The fifth ⁴S level of Ar¹⁵⁺, by projecting the repulsion

Ar¹⁵⁺ has three electrons around a clamped point nucleus of charge Z = 18. In the continuum, H = Σᵢ(pᵢ²/2 − 18/rᵢ) + Σᵢ<ⱼ 1/rᵢⱼ hartree. The sector ⁴S has spin 3/2, L = 0 and even parity, with multiplets at E₁ ≤ E₂ ≤ …. Enclose E₅.

Bounds and ranges are rounded outwards (lower ends down, upper ends up), with the blocks' levels rounded down. The shares kept and each step's gap come from the printed numbers.

Without repulsion the orbitals lie at −162/n², and ⁴S begins with 1s2s3s and 1s2p3p at −220.5; 1s2s4s and 1s2p4p at −212.625; 1s2s5s and 1s2p5p at −208.98. So E₅ ≥ −208.98. As Z → ∞ the fifth level becomes 99.0% 1s2s5s and 1.0% 1s2p5p. The hydrogenic Slater integrals of 1s2s5s, in units of Z, are F⁰ = 17/81, G⁰ = 16/729 for 1s2s; F⁰ = 756167/20155392, G⁰ = 0.001177 for 1s5s; F⁰ = 0.03434, G⁰ = 0.001098 for 2s5s.

For a projector P on pair functions, Cauchy–Schwarz gives 1/r₁₂ ≥ P(P r₁₂ P)⁻¹P (Bazley). With a single function this replaces ⟨1/r₁₂⟩ by 1/⟨r₁₂⟩. At Z = 18 the three pairs of 1s2s5s ⁴S are:
pair | number | ⟨1/r₁₂⟩ | ⟨r₁₂⟩ | share kept
1s2s ³S | 1 | F⁰ − G⁰ = 3.383 | 0.3479 | 85%
1s5s ³S | 1 | F⁰ − G⁰ = 0.6541 | 2.086 | 73%
2s5s ³S | 1 | F⁰ − G⁰ = 0.5984 | 2.112 | 79%
Summed over pairs, that keeps 3.83 of a repulsion of 4.64. With 1s2p5p mixed in, the first-order repulsion is 0.25709Z = 4.63.

Let P cover all pairs from 1s–5s, 2p–5p, so that an electron outside this set feels no repulsion. Lower all omitted orbitals of each l to the first of them, written for instance ≥6s (Fox). This comparison Hamiltonian splits into blocks. The inner block, with all three in the set, has 40 states, starting at −214.7912, −213.8425, −207.9702, −207.2945 and −204.9061. The others have infinitely degenerate levels. Here are the lowest few, one for each symmetry of the core, which is named by its largest component:
1s2s ³S + ≥6s: −199.4717 − 162/36 ≥ −203.9717
1s2p ³P° + ≥6p: −198.9358 − 162/36 ≥ −203.4358
1s + ≥3d, ≥3d: −162.0000 − 162/9 − 162/9 ≥ −198.0000
No such block undercuts −204.9061, so E₅ ≥ −204.9061.

Next we add hydrogenic shells or compact orbitals r^(l+j) exp(−14.4r), j = 0, 1, …, whose one-electron levels are also replaced by lower bounds. Compact (1,1) means one s and one p in all. At each step E₅ lies above the lesser of the two block columns, and below full CI in the same orbitals, all verified in interval arithmetic. Gaps are relative to 4.5296, the best CI energy's rise above −208.98, and times leave out the integrals and the other moves.
step | added | states | inner block's fifth level | lowest other block | CI | gap | seconds | other moves tried, and their gaps
1 | 1s–5s, 2p–5p | 40 | −204.9061 | ³S + ≥6s at −203.9717 | −204.2667 | 14% | 0.04 | –
2 | compact (1,1) | 80 | −204.6405 | ³S + ≥6s at −203.7277 | −204.2806 | 7.9% | 0.01 | 6s: 10%
3 | 6s | 105 | −204.5942 | ³P° + ≥6p at −203.1547 | −204.3969 | 4.4% | 0.02 | compact (2,2,1): 5.8%
4 | compact (2,2,1) | 191 | −204.5262 | ³P° + ≥6p at −203.0565 | −204.4142 | 2.5% | 0.03 | 7s: 3.6%
5 | compact (3,3,2,1) | 338 | −204.4957 | ³P° + ≥6p at −203.0363 | −204.4255 | 1.5% | 0.09 | 7s: 1.9%
6 | compact (5,4,3,2) | 653 | −204.4700 | ³P° + ≥6p at −203.0268 | −204.4400 | 0.66% | 0.07 | 7s: 1.1%
7 | compact (7,6,5,4,3) | 1767 | −204.4586 | ³P° + ≥6p at −203.0184 | −204.4467 | 0.26% | 0.1 | 7s: 0.44%
8 | 7s | 1909 | −204.4569 | ³P° + ≥6p at −203.0184 | −204.4493 | 0.17% | 0.1 | –
9 | 8s | 2064 | −204.4563 | ³P° + ≥6p at −203.0184 | −204.4499 | 0.14% | 0.2 | –
10 | 9s | 2233 | −204.4561 | ³P° + ≥6p at −203.0184 | −204.4502 | 0.13% | 0.2 | –
11 | 10s | 2417 | −204.4559 | ³P° + ≥6p at −203.0184 | −204.4504 | 0.12% | 0.3 | –
Thus −204.4559 ≤ E₅ ≤ −204.4504, from step 11.

These diagnostics are uncertified, and use unrounded values. The last CI state's repulsion of 4.43 comes mainly from the pair symmetries below. The fourth column is the share that the projection misses in each step's own CI state. The last is how far the fifth inner level, whichever state that then is, falls if this symmetry's repulsion is dropped.
symmetry | pairs | repulsion | missed at steps 1–11 | fall
³S | 2.98 | 4.39 | 14%, 4.2%, 2.3%, 0.89%, 0.47%, 0.23%, 0.10%, 0.10%, 0.099%, 0.099%, 0.099% | 3.14
³P° | 0.02 | 0.0425 | 13%, 3.8%, 3.8%, 1.4%, 0.77%, 0.46%, 0.20%, 0.20%, 0.20%, 0.20%, 0.20% | 3.03
In all 0.0044 is missed, 98% of it in ³S pairs, against a last gap of 0.0055. Traces aside, the CI state (in brackets, the inner block's) has 2.981 (2.981) s and 0.019 (0.019) p electrons, and in unscreened orbitals it includes 91.3% (91.3%) 1s2s5s, 4.7% (4.7%) 1s2s6s, 1.8% (1.8%) 1s2s4s and 0.94% (0.95%) 1s2p5p.

The ⁴S continuum starts at the lowest ³S level of Ar¹⁶⁺, which a separate calculation puts in [−199.1651, −199.1649]. So E₅ is bound by 5.2853 to 5.2910 hartree (143.82 to 143.98 eV). Step 11's other eigenvalues put E₁ in [−214.2767, −214.2711], E₂ in [−213.1115, −213.0971], E₃ in [−207.5115, −207.5063] and E₄ in [−206.6766, −206.6538]. With the inner block's next level in place of its fifth, the lower bound on E₆ first clears −204.4504 at step 1, with −204.3166, and reaches −203.7411 at step 10, which proves E₆ − E₅ ≥ 0.7093.

Beyond first order, Δ = E₅ + (129/200)Z² − 0.25709Z lies in [−0.1036, −0.0980]. Projection and CI at other charges give:
Si¹¹⁺, Z = 14 (1s–11s, 2p–6p + 25 compact): E₅ in [−122.9230, −122.9189], Δ in [−0.1023, −0.0981]
Fe²³⁺, Z = 26 (1s–10s, 2p–5p + 25 compact): E₅ in [−429.4416, −429.4335], Δ in [−0.1060, −0.0978]